Cutting a C₂₂H₁₆ hydrocarbon with four hexagons into fragments: lower bounds in the extended Hubbard model

The molecule is C₂₂H₁₆, with the SMILES C=Cc1c(-c2ccccc2)ccc2ccc3ccccc3c12. Its 22 carbons, numbered in that order, have one π orbital each, and the 25 bonds are 1–2–…–10, 11–12–…–22, 3–22, 4–11, 5–10, 13–22 and 16–21. The Hamiltonian is H = −t Σ hᵢⱼ + U Σ nᵢ↑nᵢ↓ + V Σ (nᵢ − 1)(nⱼ − 1), where hᵢⱼ = Σσ (c†ᵢσ cⱼσ + h.c.) hops along a bond. Here t = 1, U = 8 and V = 1 on the bonds, so energies are in units of t.

We bound E₀, the lowest energy of this finite lattice model with 22 π electrons, using interacting pieces of at most six atoms.

Bounds are rounded outwards (lower ones down, upper ones up, after a tiny safety margin that can shift even round values). Gaps and percentages come from the printed numbers.

From above, the best determinant found, which breaks spin symmetry with |n↑ − n↓| up to 0.96, gives −6.923 and a matrix-product state of bond dimension 300 gives E₀ ≤ −8.919, with a hopping energy of −16.7. For a lower bound, put xᵢ = nᵢ − 1 and qᵢ = xᵢ²/2. Since Σxᵢ = 0, the on-site terms equal 8Σqᵢ. If H is cut into pieces, E₀ is at least the sum of their lowest eigenvalues, each taken over all electron numbers N and spins S (Anderson's bound).

Start with the bonds. Each term is shared equally among those of the 25 pieces that contain it. Like pieces share a row.

piece | how many | N, S | energy ≥
−h₁₂ + 8q₁ + 4q₂ + x₁x₂ | 1 | 2, 0 | −0.7016
−h₂₃ + 4q₂ + (8/3)q₃ + x₂x₃ | 9 | 2, 0 | −1.1488
−h₃₄ + (8/3)(q₃ + q₄) + x₃x₄ | 6 | 2, 0 | −1.3334
−h₆₇ + 4(q₆ + q₇) + x₆x₇ | 9 | 2, 0 | −1.0001

So E₀ ≥ −0.7016 − 9×1.1488 − 6×1.3334 − 9×1.0001 = −28.0421. The pieces' ground states disagree: ⟨q₂⟩ is 0.055 in {1, 2} but 0.124 in {2, 3} (the symmetry-averaged trial state has 0.046). Moving a little of a term to the piece where it contributes the higher energy raises the sum.

The next table tunes the shares, then adds a free-electron piece that spans the whole graph (its minimum is −Σ|one-electron levels|), and then lets overlapping pieces trade terms Sᵢ·Sⱼ, xᵢxⱼ and longer hops that cancel in the sum. A piece that lies inside a larger one is dropped. A linking piece is a bond that those rings miss, with its neighbours if that makes at most six.

pieces | how many | atoms in each | equal | tuned | free piece | trades | gap/hopping energy | seconds
bonds | 25 | 2 | −28.05 | −27.60 | −22.69 | −22.69 | 82% | 1.5
stars (an atom and its neighbours) | 21 | 3–4 | −14.92 | −11.36 | −11.36 | −11.27 | 14% | 3.7
connected triples | 35 | 3 | −16.70 | −13.53 | −13.53 | −13.48 | 27% | 7.3
hexagons with linking pieces | 6 | 5–6 | −12.25 | −11.08 | −11.08 | −11.02 | 13% | 16
connected sets of four | 58 | 4 | −16.10 | −10.86 | −10.86 | −10.56 | 9.8% | 67
bonds with all their neighbours | 24 | 4–6 | −14.16 | −10.37 | −10.37 | −10.10 | 7.1% | 70

For the bonds with all their neighbours, the three steps remove 72%, 0% and 5% of the equal shares' gap. The connected sets of four end above the hexagons with linking pieces, although the latter have up to six atoms.

Here is a whole certificate on the hexagons with linking pieces, with the shares from the column “tuned” rounded. A piece's slack is its mean in the trial state less its bound.

piece | copies | N, S | energy ≥ | slack
−(h₁₂ + h₂₃) − 0.6h₃₄ − 0.9h₃,₂₂ + 8(q₁ + q₂) + 8.2q₃ − 0.1q₄ + 2.1q₂₂ + x₁x₂ + x₂x₃ + x₃x₂₂ + 0.3x₃x₄ | 1 | 4, 0 or 6, 0 | −1.576 | 0.278
−0.4(h₃₄ + h₅₆ + h₅,₁₀) − h₄₅ − 0.7h₄,₁₁ − 0.1q₃ + 8.1q₄ + 8.6q₅ + 0.5(q₆ + q₁₀) + 1.3q₁₁ + 0.8x₃x₄ + x₄x₅ + 0.2x₄x₁₁ + 1.8(x₅x₆ + x₅x₁₀) | 1 | 5, 1/2 or 7, 1/2 | −1.132 | 0.259
−0.1h₃,₂₂ − 0.3(h₄,₁₁ + h₁₃,₂₂) − (h₁₁,₁₂ + h₁₂,₁₃) − 0.1q₃ + 6.7q₁₁ + 8q₁₂ + 3.7q₁₃ + 0.7q₂₂ − 0.1x₃x₄ + 0.8x₄x₁₁ + x₁₁x₁₂ + x₁₂x₁₃ + 0.5x₁₃x₂₂ | 1 | 4, 0 or 8, 0 | −1.316 | 0.286
−0.6(h₅₆ + h₅,₁₀) − (h₆₇ + h₇₈ + h₈₉ + h₉,₁₀) − 0.6q₅ + 7.5(q₆ + q₁₀) + 8(q₇ + q₈ + q₉) − 0.8(x₅x₆ + x₅x₁₀) + x₆x₇ + x₇x₈ + x₈x₉ + x₉x₁₀ | 1 | 5, 1/2 or 7, 1/2 | −2.065 | 0.069
−(h₁₃,₁₄ + h₁₄,₁₅ + h₁₅,₁₆ + h₂₁,₂₂) − 0.7h₁₃,₂₂ − 0.6h₁₆,₂₁ + 4.3q₁₃ + 8(q₁₄ + q₁₅) + 4.2q₁₆ + 5.3q₂₁ + 5.2q₂₂ + x₁₃x₁₄ + x₁₄x₁₅ + x₁₅x₁₆ + x₂₁x₂₂ + 0.5x₁₃x₂₂ + 0.7x₁₆x₂₁ | 1 | 6, 0 | −2.614 | 0.953
−(h₁₆,₁₇ + h₁₇,₁₈ + h₁₈,₁₉ + h₁₉,₂₀ + h₂₀,₂₁) − 0.4h₁₆,₂₁ + 3.8q₁₆ + 8(q₁₇ + q₁₈ + q₁₉ + q₂₀) + 2.7q₂₁ + x₁₆x₁₇ + x₁₇x₁₈ + x₁₈x₁₉ + x₁₉x₂₀ + x₂₀x₂₁ + 0.3x₁₆x₂₁ | 1 | 6, 0 | −2.482 | 0.421

So E₀ ≥ −1.576 − 1.132 − 1.316 − 2.065 − 2.614 − 2.482 = −11.185. The slacks add up to 2.266, which is this certificate's gap, and 42% of that lies in the piece on {13, 14, 15, 16, 21, 22}. The best entry in the table of all the cuts gives −10.10 ≤ E₀ ≤ −8.919.